Raising a lower bound with batches of operators: 5 electrons in 5 orbitals of AlCl⁺ at 3.25 Å

AlCl⁺, with its nuclei 3.25 Å apart along z. We keep 5 electrons in 5 localized ROHF/cc-pVDZ orbitals of the doublet, and freeze the other 24. Filled in the mean field: 1 = s(Al), 2 = py(Cl). Half filled: 3 = pz(Cl). Empty: 4 = py(Al), 5 = pz(Al).

Let a_p and b_p remove an up and a down electron from orbital p, and E_pq = a_p†a_q + b_p†b_q. Then H = Σ h_pq E_pq + ½ Σ (pq|rs) (E_pq E_rs − δ_qr E_ps) is defined by these rounded integrals, with h_pq = h_qp and (pq|rs) = (qp|rs) = (rs|pq). Any others are set to zero. That can drop small repulsion integrals, apart from their mean field, which we add to h. With that and the rounding, this H is only a model of the active space. Energies are in millihartree.
h11 = −1530, h22 = −1963, h33 = −1981, h44 = −1227, h55 = −1283, h13 = 85, h15 = −103, h24 = 27, h35 = −59
(11|11) = 369, (11|22) = 163, (11|33) = 176, (11|44) = 321, (11|55) = 323, (22|22) = 531, (22|33) = 469, (22|44) = 153, (22|55) = 177, (33|33) = 524, (33|44) = 161, (33|55) = 191, (44|44) = 312, (44|55) = 277, (55|55) = 311
(13|13) = 9, (14|14) = 67, (15|15) = 68, (23|23) = 29, (24|24) = 2, (25|25) = 2, (34|34) = 2, (35|35) = 13, (45|45) = 18
(11|13) = 20, (11|15) = 7, (11|24) = 6, (11|35) = −22, (22|13) = −35, (22|15) = 30, (22|24) = −21, (22|35) = 47, (33|13) = −39, (33|15) = 33, (33|24) = −16, (33|35) = 53, (44|13) = 18, (44|15) = 4, (44|24) = 6, (44|35) = −17, (55|13) = 12, (55|15) = 2, (55|24) = 4, (55|35) = −19
(12|14) = 3, (12|23) = −3, (13|15) = −12, (13|24) = 2, (13|35) = −7, (14|23) = −2, (14|25) = 2, (14|34) = 9, (15|35) = 5, (23|25) = 4, (23|45) = −2, (24|35) = −4, (34|45) = −2

E₀ is the lowest energy of this finite-basis H for N↑ = 3 up and N↓ = 2 down electrons. Write u_p = a_p†a_p and d_p = b_p†b_p for the occupations. ⟨H⟩ is linear in the moments, the expectation values of normal-ordered products, which make up the reduced density matrices (RDMs). As H is real, we can take the state to be real, so that a product and its adjoint have the same moment. Minimizing ⟨H⟩ over all values of the moments that meet a chosen set of necessary conditions is a semidefinite program, and gives a lower bound (the variational 2-RDM method, or bootstrap).

The N-representability conditions that we impose are:
- Sum rules: ⟨(N↑ − 3)X⟩ = ⟨(N↓ − 2)X⟩ = 0, where X is 1, a_p†a_q or b_p†b_q.
- Box bounds: a product of occupations has a moment between 0 and 1, and any other moment is within ±0.5.
- ⟨A†A⟩ ≥ 0 for each single operator A that is a product of one or two creators or annihilators.
- The square O†O has ⟨O†O⟩ ≥ 0 for every real combination O of the operators in a chosen basis, so that their moment matrix ⟨A†B⟩ is positive semidefinite. It has a block for each way of changing N↑ and N↓: a†a (with b†b and 1), a†b, b†a, aa, ba, bb, a†a†, a†b†, b†b†, a, b, a† and b†. Complete blocks give the P (pair), Q (hole pair) and G (particle–hole) conditions.

This H is small enough to diagonalize, so we do that first. To make a trial state, we take the main kets of the exact lowest state, and optimize and round their amplitudes. This trial state, which we don't normalize, gives an upper bound. In its kets, pq creates the singlet pair a_p†b_q† + a_q†b_p†, pp creates a_p†b_p†, and a lone p creates a_p†.
ψ = 100|11 33 2⟩ − 13|33 44 2⟩ − 12|33 55 2⟩ − 3|11 35 2⟩ − 2|11 55 2⟩ + 2|13 44 2⟩ + 2|13 55 2⟩ − 2|15 33 2⟩ − |11 23 5⟩
Its energy is U ≈ −6189.800, and its correlation energy, counted from its first ket, is 18.8. The orbitals hold 1.94, 1.00, 2.00, 0.03 and 0.03 electrons. By the gap we mean U minus the lower bound, and by a gain or loss a rise or fall of the lower bound. We also solve with complete blocks beforehand, and use that bound and E₀ to judge our progress and decide when to stop.

We start from the 150 operators that come nearest to annihilating ψ, and add 6 by a quick search that, after each solve, takes the candidate with the highest estimated gain per operator. That gives this basis:
Block a†a: all but the constant, u2, u3, a4†a1, a4†a2, a4†a3, a5†a1, a5†a3, d1, b2†b1, b2†b3, b4†b1, b4†b3, b5†b1 and b5†b3
Block a†b: all but a4†b1, a5†b1 and a5†b3
Block b†a: all but b2†a1, b2†a2, b2†a3, b4†a1, b4†a2, b4†a3, b5†a1, b5†a2 and b5†a3
Block aa: all but a2a1, a3a1 and a3a2
Block ba: all but b1a1, b3a1, b1a2, b3a2, b1a3 and b3a3
Block bb: all but b3b1
Block a†a†: all but a4†a5†
Block a†b†: all but a4†b2†, a4†b5†, a5†b2† and a5†b4†
Block b†b†: all but b2†b4†, b2†b5† and b4†b5†
Block a: a4, a5
Block b: b2, b4, b5
Block a†: a1†, a2†, a3†
Block b†: b1†, b3†
The bound is then −6206.14.

For a large molecule, one solve for each operator is too slow, so here we add batches of up to 4. A candidate is an operator or small group that would give its block a negative eigenvalue at the minimizer, and its square is that of the lowest eigenvector. In each round we shortlist up to 80 candidates, by cheap estimates that use ψ. Choices are made before rounding, and ties or very near ties are broken arbitrarily. Gains, losses and computed bounds follow from the rounded gaps, so a very small gain or loss shows as zero. Moments, matrix entries, weights and other diagnostics are each rounded from unrounded values, so they can disagree in the last digits, or show as zero when small. Numbers are computed in floating point unless they are called proved. Proved bounds are rounded outwards, and the windows between them come from the printed numbers, as do percentages. By the minimizer we mean the optimal moments, taken near their analytic centre if they aren't unique.

If a square averages to −v at the minimizer, forcing it up to zero should raise the bound by about kv²/2, where k is its stiffness. A new operator often gains more than that, since it allows other squares too. One extra solve gives the stiffness of every square: 1/k = gᵀ(∇²Φ)⁻¹g, where g is the gradient of that average with respect to the independent moments, and Φ = −μ Σ log det is the interior-point solver's barrier, summed over the blocks and scalar inequalities, at the central path's point with μ = gap/200.

Candidates can overlap, if they push the minimizer the same way. With C_ij = g_iᵀ(∇²Φ)⁻¹g_j, the overlap of two is C_ij/√(C_ii C_jj), and a batch's joint estimate is the maximum of w·v − wᵀCw/2 over weights w ≥ 0. We fill batches in several ways: by violation per operator, by estimate per operator, by whatever adds most to the joint estimate per operator, and by estimate within each of the two most promising blocks, if that gives a full batch that is new. We then solve again for each batch and keep the best. The gains of single candidates and pairs are shown only for comparison, and the pairs are mostly those with the lowest and highest overlaps.

The dual solution is a certificate: it writes ⟨H⟩ as the bound plus nonnegative terms, such as weighted squares. A term's slack is its value in ψ, so the slacks add up to the gap and show where the bound, or ψ, falls short. In a tight certificate, an operator's square can therefore have a large weight only if the operator nearly annihilates ψ. A certificate's split into squares isn't unique, so squares that we quote in different places can come from different splits.

Round 1. The gap is 16.34.
Slack in each block or other part of the certificate, leaving out any that rounds to zero: box bounds 5.5, a†a 5.0, a†b 1.7, b†a 0.1, ba 0.6, bb 0.1, a†b† 3.3.
Terms with most slack, taking at most one from each block: 6.0(0.5 + ⟨a1†b1†b2a4⟩) has 3.0; the square of a1†b1† + 0.2 a3†b3† + 0.19 a5†b5† + 0.18 a4†b4† + … with weight 350 has 2.8; the square of a3†a4 + 0.88 b3†b2 + 0.82 b2†b5 + 0.65 a5†a2 + … with weight 6.0 has 2.6.
The candidates in any of the batches:
add | lowest eigenvector of the enlarged matrix | eigenvalue −v | eigenvector's square in ψ | k | kv²/2 | gain
a4†a1 | 0.8 b1†b2 + 0.4 a4†a1 + 0.3 b1†b4 − 0.2 b3†b2 + … | −0.23 | 0.15 | 370 | 10 | 4.13
b2†b1 | 0.6 b3†b4 + 0.6 a1†a4 + 0.5 b2†b1 + 0.09 b2†b5 + … | −0.44 | 0.29 | 180 | 17 | 4.74
b2†b3 | 0.6 a2†a5 − 0.6 b1†b4 + 0.5 b2†b3 − 0.2 a1†a4 + … | −0.45 | 0.28 | 200 | 20 | 3.99
b4†b1 | 0.8 b3†b2 − 0.4 b4†b1 + 0.3 a5†a2 − 0.3 a1†a4 + … | −0.19 | 0.21 | 94 | 1.7 | 1.83
b4†b3 | 0.9 b1†b2 + 0.5 b4†b3 + 0.09 a1†a4 + 0.09 b4†b5 + … | −0.23 | 0.22 | 200 | 5.3 | 1.51
b1a1 | 0.8 b2a4 + 0.4 b1a1 + 0.3 b5a5 + 0.3 b4a4 + … | −0.22 | 0.12 | 460 | 11 | 6.75
b3a2 | 0.9 b2a5 + 0.5 b3a2 + 0.09 b5a2 + 0.04 b4a5 + … | −0.24 | 0.21 | 270 | 7.8 | 1.20
b1a3 | 0.9 b4a4 − 0.3 b5a5 + 0.3 b5a3 + 0.1 b1a3 + … | −0.016 | 0.020 | 980 | 0.13 | 0.25
b3a3 | b5a5 + 0.2 b4a4 + 0.2 b5a3 + 0.1 b3a3 + … | −0.0058 | 0.026 | 2700 | 0.05 | 0.16
b3b1 | 0.9 b4b2 + 0.5 b3b1 − 0.1 b5b3 + 0.07 b5b1 | −0.27 | 0.21 | 220 | 8.0 | 2.03
a4†b2† | 0.8 a1†b1† + 0.5 a4†b2† − 0.2 a1†b3† + 0.1 a5†b5† + … | −0.27 | 0.22 | 350 | 13 | 3.23
a5†b2† | 0.9 a2†b3† + 0.5 a5†b2† − 0.07 a1†b2† + 0.04 a2†b1† + … | −0.27 | 0.21 | 330 | 12 | 1.97
Some pairs of them:
one | other | overlap | gain from both
b2†b3 | b1a3 | −0.02 | 4.29
b4†b1 | a4†b2† | −0.37 | 5.07
b4†b3 | b3b1 | 0.92 | 2.08
b3a2 | a5†b2† | 0.87 | 1.97
The batches:
filled by | candidates | sum of estimates | joint estimate | gain
most violated | b2†b3; b2†b1; a4†b2†; b3b1 | 58.0 | 25 | 7.18
highest estimates | b2†b3; b2†b1; a4†b2†; a5†b2† | 62 | 26 | 7.31
best joint estimate | b2†b3; b1a1; a4†a1; b4†b1 | 42.7 | 36 | 12.35
block a†a only | b2†b3; b2†b1; a4†a1; b4†b3 | 52.3 | 29 | 8.25
block ba only | b1a1; b3a2; b1a3; b3a3 | 18.98 | 23 | 9.50
We keep a4†a1, b2†b3, b4†b1 and b1a1. The new certificate has b2†b3 in the square of a2†a5 + 0.57 b2†b5 − 0.46 b1†b4 + 0.11 b2†b3 + …, with weight 35, and its cross terms with b2†b3 supply 7.8 of the coefficient 8 of ⟨a2†b3†b2a5⟩ in ⟨H⟩.

Round 2. The gap is 3.99.
Terms with most slack: the square of a1†b1† + 0.46 a3†b3† + 0.18 a5†b5† + 0.14 a4†b4† + … with weight 223 has 0.8; the square of d3 + 0.98 d2 − 0.96 u1 − 0.9 u4 + … with weight 165 has 0.7.
The candidates in any of the batches:
add | eigenvector | −v | in ψ | k | kv²/2 | gain
a4†a3 | 0.8 a2†a5 + 0.6 b1†b4 − 0.1 a2†a3 + 0.1 a4†a3 + … | −0.010 | 0.0086 | 4700 | 0.24 | 0.38
a5†a1 | 0.8 b1†b5 + 0.2 a1†a5 − 0.2 d2 + 0.1 a5†a1 + … | −0.014 | 0.0046 | 1700 | 0.17 | 0.46
a5†a3 | 0.8 a2†a4 − 0.5 b3†b5 + 0.2 b3†b1 − 0.1 a5†a3 + … | −0.0084 | 0.0088 | 2400 | 0.08 | 0.22
b5†b1 | 0.9 a1†a5 + 0.3 b1†b5 − 0.3 d2 + 0.1 b5†b1 + … | −0.013 | 0.0048 | 320 | 0.03 | 0.38
b5†b3 | 0.8 a3†a5 + 0.4 d5 − 0.3 d2 + 0.1 b5†b3 + … | −0.0056 | 0.0067 | 3600 | 0.06 | 0.15
a4†b1 | 0.6 a1†b4 + 0.5 a3†b4 − 0.4 a3†b2 − 0.1 a4†b1 + … | −0.0089 | 0.0021 | 13 | <0.01 | 0.12
a5†b1 | 0.8 a1†b5 + 0.4 a1†b1 − 0.2 a2†b2 − 0.1 a5†b1 + … | −0.0049 | 0.0017 | 2800 | 0.03 | 0.14
a5†b3 | 0.7 a3†b5 − 0.6 a5†b5 + 0.4 a2†b2 − 0.1 a5†b3 + … | −0.0082 | 0.0066 | 4900 | 0.16 | 0.45
b3a1 | 0.6 b5a1 + 0.5 b4a4 + 0.5 b5a5 + 0.08 b3a1 + … | −0.0053 | 0.0034 | 8600 | 0.12 | 0.25
b3a2 | 0.7 b5a4 − 0.5 b4a5 − 0.4 b2a5 − 0.05 b3a2 + … | −0.0013 | 0.0022 | 2900 | <0.01 | 0.02
b1a3 | 0.8 b4a4 + 0.4 b5a5 + 0.4 b1a5 + 0.06 b1a3 + … | −0.0034 | 0.0025 | 8400 | 0.05 | 0.19
b3a3 | b5a5 + 0.2 b5a3 + 0.1 b1a1 + 0.09 b3a3 + … | −0.0055 | 0.0058 | 11000 | 0.17 | 0.39
Some pairs of them:
one | other | overlap | gain from both
a4†b1 | b1a3 | 0.69 | 0.33
a5†b1 | a5†b3 | −0.20 | 0.74
a5†b3 | b3a3 | 0.43 | 0.70
The batches:
filled by | candidates | sum of estimates | joint estimate | gain
most violated | a5†a1; b5†b1; a4†a3; a4†b1 | 0.44 | 0.37 | 1.35
highest estimates | a4†a3; a5†a1; a5†b3; b3a3 | 0.74 | 0.58 | 1.38
best joint estimate | a4†a3; a5†b3; a5†a1; a5†b1 | 0.60 | 0.60 | 1.42
block a†a only | a4†a3; a5†a1; a5†a3; b5†b3 | 0.55 | 0.39 | 1.26
block ba only | b3a3; b3a1; b1a3; b3a2 | 0.34 | 0.32 | 0.99
We keep a4†a3, a5†a1, a5†b1 and a5†b3.

Round 3. The gap is 2.573.
Slack by part: a†a 1.11, a†b 0.50, ba 0.36, bb 0.07, a†b† 0.53.
Terms with most slack: the square of d2 + 0.95 d3 − 0.93 u4 − 0.92 u1 + … with weight 179 has 0.5; the square of a1†b1† + 0.23 a3†b3† + 0.15 a5†b5† + 0.14 a4†b4† + … with weight 236 has 0.41.
The off-diagonal moments that lower the minimizer's energy most, relative to ψ, are ⟨a1†b1†b5a5⟩ = −0.129 (−0.116 in ψ; coefficient 136 in ⟨H⟩, counting every term with this moment), ⟨u3b3†b5⟩ = −0.042 (−0.029 in ψ; coefficient 106 in ⟨H⟩) and ⟨a2†a4⟩ = −0.023 (0.000 in ψ; coefficient 54 in ⟨H⟩).
The candidates in any of the batches:
add | eigenvector | −v | in ψ | k | kv²/2 | gain
a5†a3 | 0.8 a2†a4 − 0.5 b1†b5 + 0.2 d5 − 0.05 a5†a3 + … | −0.0024 | 0.0025 | 7700 | 0.022 | 0.084
d1 | 0.6 d1 + 0.5 u5 − 0.3 u1 − 0.3 d5 + … | −0.0038 | 0.0010 | 6400 | 0.046 | 0.175
b5†b1 | 0.9 a1†a5 − 0.2 d2 + 0.2 d3 + 0.1 b5†b1 + … | −0.0085 | 0.0023 | 710 | 0.026 | 0.349
b5†b3 | 0.6 a2†a4 − 0.6 a3†a5 + 0.2 a1†a5 − 0.05 b5†b3 + … | −0.0015 | 0.0024 | 15000 | 0.017 | 0.045
a4†b1 | 0.7 a1†b4 − 0.7 a3†b2 + 0.2 a1†b2 − 0.1 a4†b1 + … | −0.010 | 0.0026 | 440 | 0.022 | 0.148
b3a1 | 0.6 b4a4 − 0.5 b2a4 + 0.5 b5a1 + 0.07 b3a1 + … | −0.0045 | 0.0029 | 3700 | 0.037 | 0.152
b3a2 | 0.6 b4a1 + 0.5 b2a5 + 0.5 b4a5 + 0.04 b3a2 + … | −0.00075 | 0.0013 | 2200 | 0.001 | 0.005
b1a3 | 0.6 b2a4 − 0.6 b4a4 − 0.4 b5a5 − 0.06 b1a3 + … | −0.0032 | 0.0023 | 2100 | 0.011 | 0.113
b3a3 | b5a5 + 0.2 b4a4 + 0.2 b1a1 + 0.04 b3a3 + … | −0.0014 | 0.0020 | 62000 | 0.061 | 0.139
a4†b2† | 0.7 a1†b1† − 0.4 a2†b2† − 0.4 a3†b1† + 0.07 a4†b2† + … | −0.0041 | 0.0059 | 2800 | 0.024 | 0.168
a5†b2† | 0.9 a2†b3† − 0.2 a3†b2† + 0.1 a1†b2† + 0.06 a5†b2† + … | −0.0035 | 0.0034 | 7400 | 0.045 | 0.092
Some pairs of them:
one | other | overlap | gain from both
b5†b1 | a4†b1 | −0.27 | 0.485
b5†b1 | b3a2 | 0.22 | 0.351
a4†b1 | a4†b2† | 0.75 | 0.270
b1a3 | a4†b2† | 0.60 | 0.260
The batches:
filled by | candidates | sum of estimates | joint estimate | gain
most violated | a4†b1; b5†b1; b3a1; a4†b2† | 0.109 | 0.10 | 0.634
highest estimates | b3a3; d1; a5†b2†; b3a1 | 0.189 | 0.17 | 0.492
best joint estimate | b3a3; d1; a5†b2†; a4†b1 | 0.174 | 0.17 | 0.440
block a†a only | d1; b5†b1; a5†a3; b5†b3 | 0.111 | 0.093 | 0.505
block ba only | b3a3; b3a1; b1a3; b3a2 | 0.110 | 0.092 | 0.438
We keep b5†b1, a4†b1, b3a1 and a4†b2†. To see why a1†a5 and b5†b1 go together, note that a1†a5|33 55 2⟩ = b5†b1|11 33 2⟩. These kets have amplitudes −12 and 100 in ψ, so they cancel in a1†a5 + 0.12 b5†b1. Its square averages to 0.00079 in ψ, against 0.015 for a1†a5 alone.

Round 4. The gap is 1.939.
The candidates in any of the batches:
add | eigenvector | −v | in ψ | k | kv²/2 | gain
1 | 0.5 d3 + 0.4 d5 + 0.4 d2 − 0.5 + … | −0.00054 | 0.00016 | 140000 | 0.020 | 0.094
u3 | 0.5 d3 + 0.5 d2 − 0.4 u4 − 0.3 u3 + … | −0.00050 | 0.00014 | 140000 | 0.018 | 0.118
a4†a2 | 0.8 a3†a5 − 0.3 u4 − 0.2 d5 − 0.05 a4†a2 + … | −0.0017 | 0.0024 | 20000 | 0.029 | 0.184
d1 | 0.6 d1 + 0.4 u5 − 0.3 d3 − 0.3 u1 + … | −0.0020 | 0.00037 | 12000 | 0.024 | 0.094
b1a3 | 0.7 b4a4 + 0.6 b5a5 + 0.3 b1a5 + 0.04 b1a3 + … | −0.0013 | 0.00051 | 42000 | 0.035 | 0.129
a4†a5† | 0.9 a2†a3† + 0.4 a2†a5† − 0.3 a3†a4† − 0.05 a4†a5† + … | −0.0022 | 0.0021 | 21000 | 0.051 | 0.113
a5†b2† | 0.9 a2†b3† − 0.3 a3†b2† − 0.1 a2†b5† + 0.06 a5†b2† + … | −0.0029 | 0.0022 | 11000 | 0.046 | 0.094
Some pairs of them:
one | other | overlap | gain from both
1 | d1 | 0.89 | 0.094
u3 | d1 | 0.25 | 0.145
a4†a2 | a4†a5† | 0.55 | 0.236
a4†a2 | a5†b2† | −0.18 | 0.295
The batches:
filled by | candidates | sum of estimates | joint estimate | gain
most violated | a5†b2†; a4†a5†; d1; a4†a2 | 0.150 | 0.14 | 0.438
highest estimates | a4†a5†; a5†b2†; b1a3; a4†a2 | 0.161 | 0.16 | 0.529
best joint estimate | a4†a5†; a5†b2†; b1a3; d1 | 0.156 | 0.17 | 0.537
block a†a only | a4†a2; d1; 1; u3 | 0.091 | 0.057 | 0.334
We keep d1, b1a3, a4†a5† and a5†b2†. Note that d1|11 33 2⟩ = d3|11 33 2⟩. So this ket of ψ is annihilated by d1 − d3. Its square averages to 0.034 in ψ, against 1.0 for d1 alone. The new certificate has d1 in the square of d2 − 0.96 u4 + 0.94 d3 − 0.91 d1 + 0.49 a3†a5 + …, with weight 26, and its cross terms with d1 supply −23 of the coefficient −44 of ⟨d1a3†a5⟩ in ⟨H⟩.

With 16 operators added, the bound is −6191.202 and the gap is 1.402. We stop here, because little is left to gain in this way.

To judge what completing one block would gain, we can add up kv²/2 over the negative eigenvectors that it would have at the last minimizer:
block | lowest eigenvalue | Σ kv²/2 | gain
a†a | −0.0012 | 0.030 | 0.154
b†a | −0.0010 | 0.002 | 0.007
aa | 0.0008 | 0 | 0.000
ba | −0.0012 | 0.017 | 0.100
bb | −0.0000010 | 0 | 0.000
a†b† | −0.00071 | 0.027 | 0.062
b†b† | 0.0018 | 0 | 0.000
Completing every block, which gives all of P, Q and G, would leave a gap of 1.086. Adding the T1 and T2 conditions as well, ⟨O†O + OO†⟩ ≥ 0 for every cubic O, would leave 0.286.

The sum-of-squares certificate for the conditions that we chose, rounded to rational numbers and verified in exact arithmetic, proves E₀ ≥ −6191.203. These are some of its main squares:
weight | operator | slack
175 | a1†b1† + 0.18 a3†b3† + 0.14 a4†b4† + 0.13 a5†b5† + … | 0.25
163 | d2 + 0.89 d3 − 0.73 u5 − 0.72 u1 + … | 0.25
117 | b4a4 + 0.74 b5a5 + 0.24 b1a1 + 0.1 b1a5 + … | 0.07
95 | a1†a5 + 0.29 b1†b5 + 0.17 a3†a1 + 0.13 b5†b1 + … | 0.05
75 | b1†b4 + 0.46 a1†a4 − 0.28 b4†b5 + 0.26 a5†a4 + … | 0.08
47 | b1†b5 − 0.23 u5 − 0.18 d4 + 0.13 d3 + … | 0.03
Note that a1†b1†|33 44 2⟩ = a4†b4†|11 33 2⟩. These kets have amplitudes −13 and 100 in ψ, so they cancel in a1†b1† + 0.13 a4†b4†. Its square averages to 0.014 in ψ, against 0.030 for a1†b1† alone.
Note that u1|11 33 2⟩ = d3|11 33 2⟩. So this ket of ψ is annihilated by u1 − d3. Its square averages to 0.032 in ψ, against 1.0 for u1 alone.
Note that b4a4|33 44 2⟩ = b1a1|11 33 2⟩. These kets have amplitudes −13 and 100 in ψ, so they cancel in b4a4 + 0.13 b1a1. Its square averages to 0.00080 in ψ, against 0.017 for b4a4 alone.

With the trial state, we have proved −6191.203 ≤ E₀ ≤ −6189.800, a window of 1.403, or 7.5% of ψ's correlation energy. Our earlier diagonalization gave E₀ ≈ −6190.085, so the lower bound is off by 1.118 and the upper by 0.285.